Lower bounds from smaller clusters, for a negative biexciton with hole mass 1 and electron masses 3, 2 and 2

Five point charges move in continuous three-dimensional space, with H = Σ pᵢ²/2mᵢ + Σᵢ<ⱼ qᵢqⱼ/rᵢⱼ and ħ = 1. Particles 1 to 5 have charges −1, −1, −1, +1, +1 and masses 3, 2, 2, 1, 1. E is the bottom of the spectrum, at zero total momentum, with identical particles symmetric in space. Labels such as 14 name groups of particles. Bound E by splitting H.

Bounds are rounded outwards (lower ones down, upper ones up), with each ν in the sums over pairs rounded down. Gaps, and percentages of them, come from the printed numbers.

If H is split into pieces, E is at least the sum of their ground energies. An attraction −g/r with kinetic energy νk²/2, where the momentum k is conjugate to the separation, has the ground energy −g²/(2ν). An isolated pair has ν = 1/mᵢ + 1/mⱼ:
attracting pairs | g | ν | energy alone
14, 15 | 1 | 4/3 | −0.375
24, 25, 34, 35 | 1 | 1.5 | −1/3

Drop the repulsions (12, 13, 23, 45) and divide each particle's kinetic energy equally among its attractions. Rounded down, the pairs get ν₁₄ = ν₁₅ = 0.5; ν₂₄ = ν₂₅ = ν₃₄ = ν₃₅ = 7/12, so E ≥ −½[2 × 1/0.5 + 4 × 1/(7/12)] ≥ −5.4286. Better, particle 1 gives 0.5 to 14 and 0.5 to 15; 2 gives 0.5 to 24 and 0.5 to 25; 3 gives 0.5 to 34 and 0.5 to 35; 4 gives 0.39 to 14, 0.31 to 24 and 0.3 to 34; 5 gives 0.39 to 15, 0.31 to 25 and 0.3 to 35. Then ν₁₄ = ν₁₅ = 0.5566; ν₂₄ = ν₂₅ = 0.56; ν₃₄ = ν₃₅ = 0.55, and E ≥ −½[2 × 1/0.5566 + 2 × 1/0.56 + 2 × 1/0.55] ≥ −5.4006.

At zero total momentum p₁ can be eliminated, and any combination Σcₙpₙ with cⱼ − cᵢ = 1 (and c₁ = 0) is conjugate to the separation of i and j. A semidefinite program picks
k₁₄ = 0.456p₂ + 0.456p₃ + p₄ + 0.321p₅, ν₁₄ = 0.824
k₁₅ = 0.456p₂ + 0.456p₃ + 0.321p₄ + p₅, ν₁₅ = 0.824
k₂₄ = −0.526p₂ + 0.005p₃ + 0.474p₄ − 0.117p₅, ν₂₄ = 0.883
k₂₅ = −0.526p₂ + 0.005p₃ − 0.117p₄ + 0.474p₅, ν₂₅ = 0.883
k₃₄ = 0.005p₂ − 0.526p₃ + 0.474p₄ − 0.117p₅, ν₃₄ = 0.883
k₃₅ = 0.005p₂ − 0.526p₃ − 0.117p₄ + 0.474p₅, ν₃₅ = 0.883
To three decimals, Σνk² is 0.831p₂² + 0.831p₃² + 1.33p₄² + 1.33p₅² + 0.667p₂·p₃ + 0.664p₂·p₄ + 0.664p₂·p₅ + 0.664p₃·p₄ + 0.664p₃·p₅ + 0.666p₄·p₅, and twice the kinetic energy is 0.833p₂² + 0.833p₃² + 1.333p₄² + 1.333p₅² + 0.667p₂·p₃ + 0.667p₂·p₄ + 0.667p₂·p₅ + 0.667p₃·p₄ + 0.667p₃·p₅ + 0.667p₄·p₅. Unrounded, the latter minus the former is positive semidefinite. So E ≥ −½[2 × 1/0.824 + 4 × 1/0.883] ≥ −3.4786.

A triple can also keep part of a repulsion. Each takes a positive part of the kinetic form, which fixes its three ν (rounded here, with their shares of the isolated values; the rest of each is spent in triples that lack that pair). Its energy is at least inf (hφ)/φ for its Hamiltonian h and any φ > 0 (Barta). Here log φ is a polynomial of 255 terms in compactified distances, and Bernstein expansions verify the infimum. With optimized shares:
145: potential −0.2/r₁₄ − 0.2/r₁₅ + 0.25/r₄₅, with ν₁₄ = 0.2371 (18%), ν₁₅ = 0.2371 (18%), ν₄₅ < 0.0001. Its pair 14 alone would have −0.08435, and the triple is above −0.08455.
245 (and likewise 345): potential −0.31/r₂₄ − 0.31/r₂₅ + 0.375/r₄₅, with ν₂₄ = 0.3941 (26%), ν₂₅ = 0.3941 (26%), ν₄₅ = 0.0041 (0.21%). Its pair 24 alone would have −0.1219, and the triple is above −0.12253.
124 (and likewise 125, 134, 135): potential −0.4/r₁₄ − 0.42/r₂₄ + 0.5/r₁₂, with ν₁₄ = 0.4761 (36%), ν₂₄ = 0.5249 (35%), ν₁₂ = 0.0028 (0.34%). Its pair 24 alone would have −0.1680, and the triple is above −0.16925.
234 (and likewise 235): potential −0.27/r₂₄ − 0.27/r₃₄ + 0.5/r₂₃, with ν₂₄ = 0.3389 (23%), ν₃₄ = 0.3389 (23%), ν₂₃ < 0.0001. Its pair 24 alone would have −0.1076, and the triple is above −0.10772.
So E ≥ −0.08455 − 2 × 0.12253 − 4 × 0.16925 − 2 × 0.10772 ≥ −1.2221.

From above, 300 correlated Gaussians give E ≤ −0.7835, in ball arithmetic. Relative to that energy:
pieces | E ≥ | gap | seconds
pairs, equal shares | −5.4286 | 593% | –
pairs, tuned shares | −5.4006 | 589% | –
pairs, mixed momenta | −3.4786 | 344% | 0.03
triples | −1.2221 | 56% | 95
Thus −1.2221 ≤ E ≤ −0.7835, from the row for triples. Triples close 84% of the gap that pairs leave.

The rest is uncertified. The triples' own trial energies add up to −1.2155, so up to about 1.5% of their gap comes from bounding them, and the rest from the splitting. With the repulsions dropped, the best triples would give about −3.36. In the Gaussian state the repulsion is 0.582 (12, 13), 0.259 (23) and 0.328 (45), or 43% of the pairs' gap of 2.6951. Each triple's mean in that state exceeds its bound. The last column is the loss, relative to |E|, of the best splitting without that triple and its copies.
triple | mean | excess, over all copies | loss without it
145 | −0.06225 | 0.02230 | 8.6%
245 (×2) | −0.07401 | 0.09704 | 17%
124 (×4) | −0.12683 | 0.16968 | 93%
234 (×2) | −0.03299 | 0.14946 | 26%

The relaxations' optimal ⟨1/r⟩, beside the Gaussian state's:
pairs | coupling | pairs' optimum | triples' optimum | Gaussians
12, 13 | +1 | dropped | 0.0069 | 0.291
14, 15 | −1 | 1.21 | 0.43 | 0.516
23 | +1 | dropped | under 0.003 | 0.259
24, 25, 34, 35 | −1 | 1.13 | 0.40 | 0.426
45 | +1 | dropped | 0.011 | 0.328